Moment hierarchy for the transverse-field Ising ferromagnet on the bilayer Lieb lattice, J = (−1, −1, −1), h = 2.5

Spins 1/2 with Pauli matrices X, Y, Z sit on the infinite bilayer Lieb lattice. Its 2D cell has six sites (A1, A2, B1 to B4), and B1(0,1) is B1 shifted by (0,1) cells. Each cell's eleven bonds form three symmetry classes:
class 1, J₁ = −1: A1–B1, A1–B1(0,1), A1–B3, A1–B3(−1,0), A2–B2, A2–B2(0,1), A2–B4, A2–B4(−1,0) (in a layer, making separate nets)
class 2, J₂ = −1: A1–A2 (rungs, making dimers)
class 3, J₃ = −1: B1–B2, B3–B4 (rungs, making dimers)
H = Σ J ZᵢZⱼ − h Σ Xᵢ counts each bond once, with h = 2.5. Bound the ground-state energy per site, e.

Bounds and proved ranges are rounded outwards (lower ends down, upper ends up). Gaps and percentages come from the printed numbers.

Let z₁, z₂, z₃ be the means of ⟨ZZ⟩ over each class and x(A), x(B) those of ⟨X⟩ over each letter's sites. Then e = −(4/3)z₁ − (1/6)z₂ − (1/3)z₃ − (5/6)x(A) − (5/3)x(B). Squares give a first bound. Products are symmetrized, so that anticommuting strings cancel, and a string outside H is bounded by ±1.
Call A1 site 0 and B1, B3, B1(0,1), B3(−1,0), A2 sites 1 to 5, with T₁ = Z₀Z₁+Z₀Z₂+Z₀Z₃+Z₀Z₄, T₂ = Z₀Z₅ and T₃ = X₀. For V = −1.2 + 0.1 T₁ + 0.2 T₂ + T₃,
  0 ≤ V² = 1.44 − 0.24 T₁ − 0.48 T₂ − 2.4 T₃ + 0.01 T₁² + 0.04 T₁T₂ + 0.2 T₁T₃ + 0.04 T₂² + 0.4 T₂T₃ + T₃².
On average T₁ = 4z₁, T₂ = z₂, T₃ = x(A), T₁² ≤ 16, T₁T₂ ≤ 4, T₁T₃ = 0, T₂² = 1, T₂T₃ = 0 and T₃² = 1, so −0.96 z₁ − 0.48 z₂ − 2.4 x(A) ≥ −2.8.
Call B1 site 0 and A1, A1(0,−1), B2 sites 1 to 3, with T₁ = Z₀Z₁+Z₀Z₂, T₂ = Z₀Z₃ and T₃ = X₀. For V = −1.2 + 0.3 T₁ + 0.2 T₂ + T₃,
  0 ≤ V² = 1.44 − 0.72 T₁ − 0.48 T₂ − 2.4 T₃ + 0.09 T₁² + 0.12 T₁T₂ + 0.6 T₁T₃ + 0.04 T₂² + 0.4 T₂T₃ + T₃².
On average T₁ = 2z₁, T₂ = z₃, T₃ = x(B), T₁² ≤ 4, T₁T₂ ≤ 2, T₁T₃ = 0, T₂² = 1, T₂T₃ = 0 and T₃² = 1, so −1.44 z₁ − 0.48 z₃ − 2.4 x(B) ≥ −3.08.
Multiplying by 25/72 and 25/36 and adding gives e ≥ −3.1112.

Any state bounds e from above. These repeat a unit along the given cell vectors, perhaps with commuting or disjoint gates on top, so that interval arithmetic can evaluate them on the infinite lattice.
optimized unit | repeated by | e ≤
six unentangled spins | (1,0) (0,1) | −2.7086
six spins with 11 commuting gates exp(−iθSᶻSᶻ), one a bond, in local axes | (1,0) (0,1) | −2.7413
one 12-site cluster | (1,1) (1,−1) | −2.7344
one 16-site and one 8-site cluster joined by five 4-site gates | (2,0) (1,−2) | −2.7458

The matrix ⟨P†Q⟩ over any list of operators is positive semidefinite in every state. A ground state averaged over symmetries keeps its energy, so entries can be equated under translations and 16 point operations, and many vanish or coincide by spin symmetries and time reversal. Optimizing over the remaining entries, or moments, is a semidefinite program, whose dual certificate is verified in interval arithmetic. Lists are centred on A1 and B1, with 1 included, and reach is the sum of an operator's sites' distances from the centre, in bonds. For example, with A1, B1, A2, B3 as sites 0 to 3, the matrix's real part includes
P \ Q | Z₀ | Z₁ | Z₂ | Z₃ | iY₀
Z₀ | 1 | z₁ | z₂ | z₁ | x(A)
Z₁ | z₁ | 1 | ⟨Z₁Z₂⟩ | ⟨Z₁Z₃⟩ | 0
Z₂ | z₂ | ⟨Z₁Z₂⟩ | 1 | ⟨Z₁Z₂⟩ | 0
Z₃ | z₁ | ⟨Z₁Z₃⟩ | ⟨Z₁Z₂⟩ | 1 | 0
iY₀ | x(A) | 0 | 0 | 0 | 1

rung | operators added (how many at each centre) | moments | e ≥ | relative gap to −2.7458 | uncertified z₁, z₂, z₃, x(A), x(B) | seconds
1 | X, Y, Z to reach 1 (18+12); H's own bond strings to reach 1 (5+3) | 30 | −2.8708 | 4.6% | 0.52, 0.57, 0.49, 0.71, 0.80 | <0.1
2 | X, Y, Z to reach 2 (42+36); H's own bond strings to reach 3 (17+13) | 118 | −2.8040 | 2.1% | 0.51, 0.59, 0.46, 0.68, 0.78 | 0.1
3 | other Pauli strings on bonds to reach 1 (40+24) | 232 | −2.7803 | 1.3% | 0.48, 0.55, 0.43, 0.70, 0.80 | 0.2
4 | products of spins two steps apart to reach 2 (162+99) | 830 | −2.7701 | 0.88% | 0.46, 0.53, 0.42, 0.70, 0.81 | 1
5 | three-spin products to reach 2 (270+81) | 988 | −2.7681 | 0.81% | 0.46, 0.53, 0.41, 0.71, 0.81 | 5
6 | X, Y, Z to reach 4 (150+138); H's own bond strings to reach 5 (37+31) | 4236 | −2.7562 | 0.38% | 0.47, 0.55, 0.43, 0.68, 0.80 | 31
Three-spin products live on connected triples.

Starting from rung 5's −2.7681, each group of operators is either dropped or extended by one shell, and the extensions' gains were used to choose rung 6:
operators | e ≥ if dropped | next reach (how many) | moments | e ≥ if extended
X, Y, Z | −2.7684 | 3 (90+72) | 2089 | −2.7599
H's own bond strings | −2.7691 | 5 (37+31) | 1575 | −2.7677
other Pauli strings on bonds | −2.7686 | 3 (136+104) | 2506 | −2.7659
products of spins two steps apart | −2.7724 | not run | – | –
three-spin products | −2.7701 | not run | – | –
Dropping products of spins two steps apart costs most, 0.0043 or 19% of that rung's gap. Of the extensions that were run, that of X, Y, Z gains most, 0.0082 or 37% of that rung's gap. Adding other Pauli strings on bonds gained 0.0237 at first, but only 0.0005 of that is lost by dropping them now.

Rung 6 raises the −3.1112 worked out above to −2.7562, with a separate certificate that isn't printed. So −2.7562 ≤ e ≤ −2.7458, which is 0.0372 to 0.0476 below the unentangled state's −2.7086. Quantum Monte Carlo on 864 sites at temperature 1/10 gives an uncertified −2.7467 ± 0.0008. Minimizing and maximizing a mean under rung 5 and e ≤ −2.7458 bounds it too.
symmetry-averaged mean | rung 6, uncertified | best trial state | proved range
z₁ | 0.471 | 0.485 | 0.287 to 0.612
z₂ | 0.551 | 0.569 | 0.265 to 0.740
z₃ | 0.426 | 0.435 | not run
x(A) | 0.682 | 0.661 | not run
x(B) | 0.796 | 0.785 | 0.688 to 0.909
ZZ on A1–B2 (2 steps) | 0.429 | not run | 0.208 to 0.590
ZZ on A1–A1(1,0) (2 steps) | 0.496 | not run | 0.206 to 0.718
ZZ on A1–B1(1,0) (3 steps) | 0.400 | not run | 0.142 to 0.595
ZZ on A1–A2(1,0) (3 steps) | 0.490 | not run | not run
ZZ on A1–B2(1,0) (4 steps) | 0.400 | not run | not run

At other values of h, rung 5 and a state with commuting gates, its repeating unit and angles chosen afresh for each row, give these bounds, beside some of the rung's uncertified means:
h | e ≥ | e ≤ | relative gap | x(A) | x(B) | ZZ on A1–B2
1 | −1.9782 | −1.9779 | 0.015% | 0.21 | 0.33 | 0.92
1.5 | −2.1611 | −2.1589 | 0.10% | 0.34 | 0.49 | 0.82
2 | −2.4226 | −2.4130 | 0.40% | 0.51 | 0.66 | 0.65
3 | −3.1883 | −3.1484 | 1.3% | 0.86 | 0.91 | 0.21
3.5 | −3.6486 | −3.6251 | 0.65% | 0.92 | 0.95 | 0.11
4.5 | −4.6083 | −4.5989 | 0.20% | 0.96 | 0.98 | 0.05